Charge transfer with three strictly correlated electrons on 8 sites of a simple cubic lattice

A finite lattice model has three electrons, at most one per site. The sites are A (0,0,0), B (0,1,0), C (0,1,1), D (3,0,0), E (4,0,0), F (2,1,0), G (3,1,0), H (4,1,0). The softened Coulomb pair energy 500/√(r² + 9) is rounded to w = 158, 151, 139, 134, 118, 115, 112, 100, 98, 96 at squared distances r² = 1, 2, 4, 5, 9, 10, 11, 16, 17, 18. For 0 ≤ x ≤ 0.8 the mean occupations are ρ = A 0.2, B x, C 0.2, D 0.5, E 0.8 − x, F 0.3, G 0.4, H 0.6. A plan is a mixture of configurations (lists of occupied sites) with these means, and V(x) is the least mean repulsion of any plan.

The pair energies are
    B   C   D   E   F   G   H
A 158 151 118 100 134 115  98
B     158 115  98 139 118 100
C         112  96 134 115  98
D             158 151 158 151
E                 134 151 158
F                     158 139
G                         158

Lower bounds. For a potential u on the sites, let c be the least of repulsion minus summed u over the 56 configurations. Averaging over a plan gives V(x) ≥ c + Σ u_i ρ_i(x), a line of slope u_B − u_E. Each u below is optimal at the stated x, and a configuration that attains c is in brackets.
1. At x = 0, u = (5, 5, 0, 106, 96, 80, 104, 94) has c = 366 − 205 = 161 (AEG) and Σuρ = 252.8 − 91x, so V ≥ 413.8 − 91x.
2. At x = 0.8, u = (12, 19, 12, 24, 0, 36, 34, 9) has c = 347 − 33 = 314 (ACH) and Σuρ = 46.6 + 19x, so V ≥ 360.6 + 19x.
3. Lines 1 and 2 cross at x ≈ 0.48, where u = (4, 5, 0, 74, 51, 80, 78, 54) has c = 368 − 135 = 233 (AEF) and Σuρ = 166.2 − 46x, so V ≥ 399.2 − 46x.
4. Lines 1 and 3 cross at x ≈ 0.32, where u = (4, 5, 0, 74, 64, 80, 78, 67) has c = 368 − 148 = 220 (AEF) and Σuρ = 184.4 − 59x, so V ≥ 404.4 − 59x.
5. Lines 2 and 3 cross at x ≈ 0.59, where u = (0, 6, 0, 70, 46, 81, 80, 55) has c = 371 − 136 = 235 (AFH) and Σuρ = 161.1 − 40x, so V ≥ 396.1 − 40x.
6. Lines 1 and 4 cross at x ≈ 0.29, where u = (4, 5, 0, 105, 95, 80, 104, 93) has c = 366 − 203 = 163 (AEG) and Σuρ = 250.7 − 90x, so V ≥ 413.7 − 90x.
7. Lines 3 and 5 cross at x ≈ 0.52, where u = (0, 5, 0, 70, 47, 80, 80, 56) has c = 371 − 136 = 235 (AFH) and Σuρ = 162.2 − 42x, so V ≥ 397.2 − 42x.
8. Lines 2 and 5 cross at x ≈ 0.60, where u = (11, 17, 11, 24, 0, 35, 34, 9) has c = 347 − 31 = 316 (ACH) and Σuρ = 45.9 + 17x, so V ≥ 361.9 + 17x.

Upper bounds. At both ends, and wherever the highest line changes, a plan attains it:
x = 0: 0.3 DEG + 0.3 EFH + 0.2 CDH + 0.1 AEG + 0.1 AEH costs 0.3·467 + 0.3·431 + 0.2·361 + 0.1·366 + 0.1·356 = 413.8.
Lines 1 and 6, x = 0.1: 0.2 AEG + 0.2 CDH + 0.2 DEG + 0.2 EFH + 0.1 BEH + 0.1 DFH costs 0.2·366 + 0.2·361 + 0.2·467 + 0.2·431 + 0.1·356 + 0.1·441 = 404.7.
Lines 6 and 4, x = 9.3/31 = 0.3: 0.3 DFH + 0.2 AEG + 0.2 BEG + 0.2 CDH + 0.1 BEH costs 0.3·441 + 0.2·366 + 0.2·367 + 0.2·361 + 0.1·356 = 386.7.
Lines 4 and 3, x = 5.2/13 = 0.4: 0.3 BEG + 0.2 CDH + 0.2 DFH + 0.1 AEG + 0.1 AFH + 0.1 BDH costs 0.3·367 + 0.2·361 + 0.2·441 + 0.1·366 + 0.1·371 + 0.1·366 = 380.8.
Lines 3 and 7, x = 2/4 = 0.5: 0.3 BEG + 0.2 AFH + 0.2 BDH + 0.1 CDG + 0.1 CDH + 0.1 DFH costs 0.3·367 + 0.2·371 + 0.2·366 + 0.1·385 + 0.1·361 + 0.1·441 = 376.2.
Lines 7 and 5, x = 1.1/2 = 0.55: 0.3 BDH + 0.25 BEG + 0.2 AFH + 0.15 CDG + 0.05 CFH + 0.05 DFH costs 0.3·366 + 0.25·367 + 0.2·371 + 0.15·385 + 0.05·371 + 0.05·441 = 374.1.
Lines 5 and 8, x = 34.2/57 = 0.6: 0.3 BDH + 0.2 AFH + 0.2 BEG + 0.1 BDG + 0.1 CDG + 0.1 CFH costs 0.3·366 + 0.2·371 + 0.2·367 + 0.1·391 + 0.1·385 + 0.1·371 = 372.1.
Lines 8 and 2, x = 1.3/2 = 0.65: 0.25 BDG + 0.25 BDH + 0.15 AFH + 0.15 BEG + 0.15 CFH + 0.05 ACH costs 0.25·391 + 0.25·366 + 0.15·371 + 0.15·367 + 0.15·371 + 0.05·347 = 372.95.
x = 0.8: 0.4 BDG + 0.3 BFH + 0.2 ACH + 0.1 BDH costs 0.4·391 + 0.3·378 + 0.2·347 + 0.1·366 = 375.8.
Mixing neighbouring plans attains it in between, so V is exact throughout. Its greatest sag below its end-to-end chord is 14, and relative to that the largest gap was 51% with 2 lines, 7.0% with 3, 3.3% with 4, 1.4% with 5 and 0.69% with 6 or 7.

At a kink two potentials are optimal, so their difference stops a combination of counts n from fluctuating:
x | slope | in every optimal plan
0.1 | −91 → −90 | n(BCFG) = 1
0.3 | −90 → −59 | 31n(DE) + 26n(GH) = 57
0.4 | −59 → −46 | n(EH) = 1
0.5 | −46 → −42 | 3n(GH) + 2n(BCF) = 5
0.55 | −42 → −40 | n(BF) − n(EH) = 0
0.6 | −40 → 17 | n(ABC) = 1
0.65 | 17 → 19 | 2n(B) + n(ACF) = 2
For any bias b between −40 and 17, V(x) − bx is least at x = 0.6.